Handy–Bessis bounds for the potential 0.5x⁴ − 2x² − 3x on x > 0

A particle is held in x > 0 by a hard wall, where ψ = 0. It has H = ½p² + V, with V = 0.5x⁴ − 2x² − 3x and ħ = m = 1. Bound the lowest level, E₀.

Bounds, including derived ones, are rounded outwards (lower ones down, upper ones up). Widths and widening factors come from the printed numbers.

The lowest state has no node, so μₜ = ∫xᵗψ dx are the moments of a positive measure. For a test function h, (H − E)h = R with
  R = −0.5h″ + (0.5x⁴ − 2x² − 3x − E)h.
At E = E₀, ∫Rψ dx = −σh(0), where σ = 0.5|ψ′| at x = 0. Taking h = xᵗ gives
  0.5μₜ₊₄ − 2μₜ₊₂ − 3μₜ₊₁ − Eμₜ − 0.5t(t − 1)μₜ₋₂ + σδₜ₀ = 0
With μ₀ = 1, in terms of E, μ₁, μ₂, μ₃ and μ₄,
  σ = E + 3μ₁ + 2μ₂ − 0.5μ₄
  μ₅ = 2Eμ₁ + 6μ₂ + 4μ₃
  μ₆ = 2 + 2Eμ₂ + 6μ₃ + 4μ₄
  μ₇ = 6μ₁ + 8Eμ₁ + 24μ₂ + 16μ₃ + 2Eμ₃ + 6μ₄

Their Hankel matrix must be positive, also when weighted by x. For instance,
  μ₃μ₅ − μ₄² = 2Eμ₁μ₃ + 6μ₂μ₃ + 4μ₃² − μ₄² ≥ 0
  μ₄μ₆ − μ₅² = 2μ₄ − 4E²μ₁² − 24Eμ₁μ₂ − 16Eμ₁μ₃ − 36μ₂² − 48μ₂μ₃ + 2Eμ₂μ₄ − 16μ₃² + 6μ₃μ₄ + 4μ₄² ≥ 0
Where that fails, some h has R > 0 and is not negative at a wall, which the integral above forbids at E₀. At E = −6,
  h = x⁴ − 7x³ + 15x² − 10x + 4
  h″ = 12x² − 42x + 30
  R = 0.5x⁸ − 3.5x⁷ + 5.5x⁶ + 6x⁵ − x⁴ − 67x³ + 106x² − 51x + 9
R is positive for x > 0, with minimum 0.32 at x ≈ 1.69. As h > 0 too, the local energy E + R/h exceeds E, and E₀ > −6 (Barta).
At E = −3.6,
  h = x⁶ − 9x⁵ + 26x⁴ − 20x³ − 15x² + 9.5x + 0.4
  h″ = 30x⁴ − 180x³ + 312x² − 120x − 30
  R = 0.5x¹⁰ − 4.5x⁹ + 11x⁸ + 5x⁷ − 28.9x⁶ − 65.65x⁵ + 168.8x⁴ + 44x³ − 239.3x² + 93x + 16.44
R is positive for x > 0, with minimum 0.24 at x ≈ 0.959. Here h(0) = 0.4, and h changes sign at x ≈ 0.525 and 2.61. Kept only where h < 0, so that hR < 0, the test function is a trial state of energy below E, so E₀ < −3.6.
The table has the best bounds found as more moments are used, each with an exactly checked h. Diagonalization guides the search for E. The interval's width is relative to the first excitation energy, E₁ − E₀ ≈ 3.33.

moments up to | matrix size | E₀ | width | seconds
x⁴ | 3 | ≥ −6.8 | — | 0.02
x⁶ | 4 | ≥ −6.8 | — | 0.02
x⁸ | 5 | ≥ −5.7 | — | 0.02
x¹⁰ | 6 | [−5.5, −3.9] | 0.48 | 0.03
x¹² | 7 | [−5.16, −4.61] | 0.17 | 0.03
x¹⁴ | 8 | [−5.02, −4.86] | 0.048 | 0.04
x¹⁶ | 9 | [−4.964, −4.917] | 0.014 | 0.06
x²⁰ | 11 | [−4.9429, −4.9393] | 0.0011 | 0.08
x²⁴ | 13 | [−4.94125, −4.94103] | 6.6×10⁻⁵ | 0.1
x²⁸ | 15 | [−4.941148, −4.941135] | 3.9×10⁻⁶ | 0.2
x³² | 17 | [−4.94114226, −4.94114161] | 2.0×10⁻⁷ | 0.2

With moments up to x¹⁴: leaving out the matrix weighted by x widens the interval to [−5.07, −4.58], by a factor of 3.1. Any positive factor may multiply both the measure and the test function, which changes the recursion. With moments up to x¹⁴, and factors scaled to the diagonalized state's size:

factor | E₀ | width
exp(−0.4x) | [−5.01, −4.81] | 0.060
exp(−x) | [−4.991, −4.79] | 0.060
exp(−2x) | [−5.10, −4.88] | 0.066
exp(−0.1x²) | [−4.987, −4.84] | 0.044
exp(−0.3x²) | [−4.967, −4.88] | 0.026
exp(−0.7x²) | [−4.959, −4.921] | 0.011

With the factor exp(−0.7x²),
  R = −0.5h″ + 1.4xh′ + (0.5x⁴ − 2.98x² − 3x + 0.7 − E)h
  0.5μₜ₊₄ − 2.98μₜ₊₂ − 3μₜ₊₁ + [0.7(2t + 1) − E]μₜ − 0.5t(t − 1)μₜ₋₂ + σδₜ₀ = 0
At E = −5,
  h = x⁸ − 8.3x⁷ + 25.3x⁶ − 36.6x⁵ + 28.2x⁴ − 7.5x³ − 0.7x² + 1.57x + 0.01
  h′ = 8x⁷ − 58.1x⁶ + 151.8x⁵ − 183x⁴ + 112.8x³ − 22.5x² − 1.4x + 1.57
  h″ = 56x⁶ − 348.6x⁵ + 759x⁴ − 732x³ + 338.4x² − 45x − 1.4
  R = 0.5x¹² − 4.15x¹¹ + 9.67x¹⁰ + 3.434x⁹ − 19.494x⁸ − 99.232x⁷ + 354.144x⁶ − 351.985x⁵ − 36.249x⁴ + 289.1714x³ − 179.8898x² + 33.617x + 0.757
R is positive for x > 0, with minimum 0.0084 at x ≈ 1.25. Also h > 0, so E₀ > −5.
At E = −4.7,
  h = x⁶ − 4x⁵ + 4x⁴ − 0.6x³ − 2.5x² + 1.1x + 0.04
  h′ = 6x⁵ − 20x⁴ + 16x³ − 1.8x² − 5x + 1.1
  h″ = 30x⁴ − 80x³ + 48x² − 3.6x − 5
  R = 0.5x¹⁰ − 2x⁹ − 0.98x⁸ + 8.62x⁷ + 12.63x⁶ − 59.262x⁵ + 38.27x⁴ + 38.462x³ − 47.9192x² + 9.16x + 2.716
R is positive for x > 0, with minimum 0.064 at x ≈ 0.800. Here h(0) = 0.04, and h changes sign at x ≈ 0.532 and 2.71, so E₀ < −4.7.

moments up to | E₀ with this factor | width | seconds
x⁴ | ≥ −9.3 | — | 0.02
x⁶ | ≥ −6.2 | — | 0.02
x⁸ | [−5.42, −2.7] | 0.82 | 0.03
x¹⁰ | [−5.39, −4.79] | 0.18 | 0.03
x¹² | [−4.991, −4.80] | 0.057 | 0.03
x¹⁴ | [−4.959, −4.921] | 0.011 | 0.04
x¹⁶ | [−4.948, −4.9383] | 0.0029 | 0.05
x²⁰ | [−4.94146, −4.94108] | 1.1×10⁻⁴ | 0.08
x²⁴ | [−4.941150, −4.9411376] | 3.7×10⁻⁶ | 0.1
x²⁸ | [−4.94114212, −4.94114169] | 1.3×10⁻⁷ | 0.2

E₀ is concave in the coefficient of x⁴ in V, with slope ⟨x⁴⟩. The same method gives E₀ ≥ −5.0283578 at 0.49 and E₀ ≥ −4.8568155 at 0.51. The chords to E₀ ≤ −4.94114169 at 0.5 put ⟨x⁴⟩ in [8.43, 8.73], and diagonalization gives 8.57.

Let E* be the lowest level for V = 0.5x⁴ − x² − 3x. With test functions exp(−0.7x²) h,
  R = −0.5h″ + 1.4xh′ + (0.5x⁴ − 1.98x² − 3x + 0.7 − E)h
  0.5μₜ₊₄ − 1.98μₜ₊₂ − 3μₜ₊₁ + [0.7(2t + 1) − E]μₜ − 0.5t(t − 1)μₜ₋₂ + σδₜ₀ = 0
  σ = −0.7 + E + 3μ₁ + 1.98μ₂ − 0.5μ₄
  μ₅ = −4.2μ₁ + 2Eμ₁ + 6μ₂ + 3.96μ₃
  μ₆ = 2 − 7μ₂ + 2Eμ₂ + 6μ₃ + 3.96μ₄
At E = −3.6,
  h = x² − 0.7x + 0.5
  h′ = 2x − 0.7
  h″ = 2
  R = 0.5x⁶ − 0.35x⁵ − 1.73x⁴ − 1.614x³ + 8.21x² − 5.49x + 1.15
R is positive for x > 0, with minimum 0.12 at x ≈ 0.417. Also h > 0, so E* > −3.6.
At E = −2.5,
  h = x⁶ + 10x⁵ − 40x⁴ + 30x³ − 20x² − 5x + 0.4
  h′ = 6x⁵ + 50x⁴ − 160x³ + 90x² − 40x − 5
  h″ = 30x⁴ + 200x³ − 480x² + 180x − 40
  R = 0.5x¹⁰ + 5x⁹ − 21.98x⁸ − 7.8x⁷ + 50.8x⁶ + 160.1x⁵ − 417.2x⁴ + 191.9x³ + 134.208x² − 114.2x + 21.28
R is positive for x > 0, with minimum 0.48 at x ≈ 1.22. Here h(0) = 0.4, and h changes sign at x ≈ 0.0647 and 2.52, so E* < −2.5.
Moments up to x²⁸ put E* in [−2.67245408, −2.67245399], and E* − E₀ in [2.26868761, 2.26868813].